Ising model on the honeycomb bilayer, with J₁, J₁′, Y and h

The infinite honeycomb bilayer consists of the integer points (x, y, z) with z = 0 or 1 and x − y not divisible by 3, with metric R² = x² + xy + y² + z². Each site has a spin σ = ±1, and H = Σ J σᵢσⱼ + Σ Y σᵢσⱼσₖσₗ − Σ h σᵢ, counting each pair once, with couplings labelled by symmetry class. Y acts on every image of the square (1,0,0), (0,1,0), (1,0,1), (0,1,1) (3/4 per site).

class | R² | example | pairs per site
1 | 1 | (1,0,0) to (0,1,0), Δz = 0 | 3/2
1′ | 1 | (1,0,0) to (1,0,1), Δz = ±1 | 1/2

Bound the ground-state energy per site, E₀, for (J₁, J₁′, Y, h) = (3, 2, 1, 10), (5, −2, 1, 4) and (2, 1, 1, 2).

With spatial averages M = ⟨σ⟩, C = ⟨σᵢσⱼ⟩ and U = ⟨σᵢσⱼσₖσₗ⟩, the energy per site is E = (3/2)J₁C₁ + (1/2)J₁′C₁′ + (3/4)YU − hM. An inequality that holds in every state of a small cluster can be averaged over all the cluster's symmetry images. That makes it a linear constraint on these moments in any configuration, periodic or not. Below, a, b, c, … are the values on a cluster's sites, in order, and brackets give the classes of their pairs. Each step adds a constraint that the last optimum violates, and minimizes E again. The steps were picked from a wider search, with the final certificate known.

For (3, 2, 1, 10), E = −10M + (9/2)C₁ + C₁′ + (3/4)U. Term by term, E ≥ −65/4 at the moments (M, C₁, C₁′, U) = (1, −1, −1, −1).
On the pair a (1,0,0), b (0,1,0) [in class 1], L₁ = ⟨(1−a)(1−b)⟩ = 1 − 2M + C₁ ≥ 0. It was −2 at the last optimum; now linear programming gives E ≥ −29/4 at (1, 1, −1, −1).
On (1,0,0), (1,0,1) [in class 1′], L₂ = ⟨(1−a)(1−b)⟩ = 1 − 2M + C₁′ ≥ 0. It was −2; now E ≥ −25/4 at (0, −1, −1, −1).
On the square a (1,0,0), b (0,1,0), c (1,0,1), d (0,1,1), add these lines, whose means follow the arrows:
  ab + cd → 2C₁
  abcd → U
Over 2⁴ states the least sum is −1, so L₃ = 1 + 2C₁ + U ≥ 0. It was −2; now E ≥ −23/4 at (1/2, 0, 0, −1).
The certificate is E + 23/4 = 4L₁ + L₂ + (1/4)L₃ + (1/2)(1 + U), in which no term is negative. From above, a search of periodic cells suggests σ = −1 only where x − y + z ≡ 1 mod 3 (4-site cell). Per cell 3 of 6 and 1 of 2 pairs are antiparallel, which matches the optimum, so E₀ = −23/4.
Relative to the ordering energy (a uniformly random configuration’s energy minus this one’s), 23/4, the gap went 183%, 26%, 8.7%, 0, and dropping one constraint reopens it to 122% (L₁), 26% (L₂) or 8.7% (L₃). For general couplings the multipliers are (h − J₁′)/2 on L₁, J₁′/2 on L₂, (3J₁ + J₁′ − h)/4 on L₃ and (3Y + h − 3J₁ − J₁′)/4 on (1 + U). Varying h alone, the proof holds for 8 ≤ h ≤ 11. Below 8 the structure is beaten by σ = −1 only where x − y + z ≡ 0, 1 mod 3 (4-site cell), with moments (0, −1, −1, 1).

For (5, −2, 1, 4), E = −4M + (15/2)C₁ − C₁′ + (3/4)U. With L₁ to L₃, E ≥ −31/4 at (0, −1, 1, 1).
The certificate is E + 31/4 = 2L₁ + (3/4)L₃ + 4(1 + C₁) + (1 − C₁′). Take σ = −1 only where x − y ≡ 1 mod 3 (4-site cell). Per cell 6 of 6 and 0 of 2 pairs are antiparallel, which matches the optimum, so E₀ = −31/4.
Relative to the ordering energy, 31/4, dropping one constraint reopens the gap to 52% (L₁) or 19% (L₃). For general couplings the multipliers are h/2 on L₁, 3Y/4 on L₃, (3J₁ − 3Y − h)/2 on (1 + C₁) and −J₁′/2 on (1 − C₁′). Varying h alone, the proof holds for 0 ≤ h ≤ 12.

For (2, 1, 1, 2), E = −2M + 3C₁ + (1/2)C₁′ + (3/4)U. With L₁ to L₃, E ≥ −11/4 at (0, −1, −1, 1).
The certificate is E + 11/4 = L₁ + (3/4)L₃ + (1/2)(1 + C₁) + (1/2)(1 + C₁′). Take σ = −1 only where x − y + z ≡ 0, 1 mod 3 (4-site cell). Per cell 6 of 6 and 2 of 2 pairs are antiparallel, which matches the optimum, so E₀ = −11/4.
Relative to the ordering energy, 11/4, dropping one constraint reopens the gap to 36% (L₁) or 55% (L₃). As U = 1 + L₃ − 2(1 + C₁), and U ≤ 1 always, any configuration within ε of E₀ has 1 − 4ε ≤ U ≤ 1.

The searches whose results were kept took 0.3 s.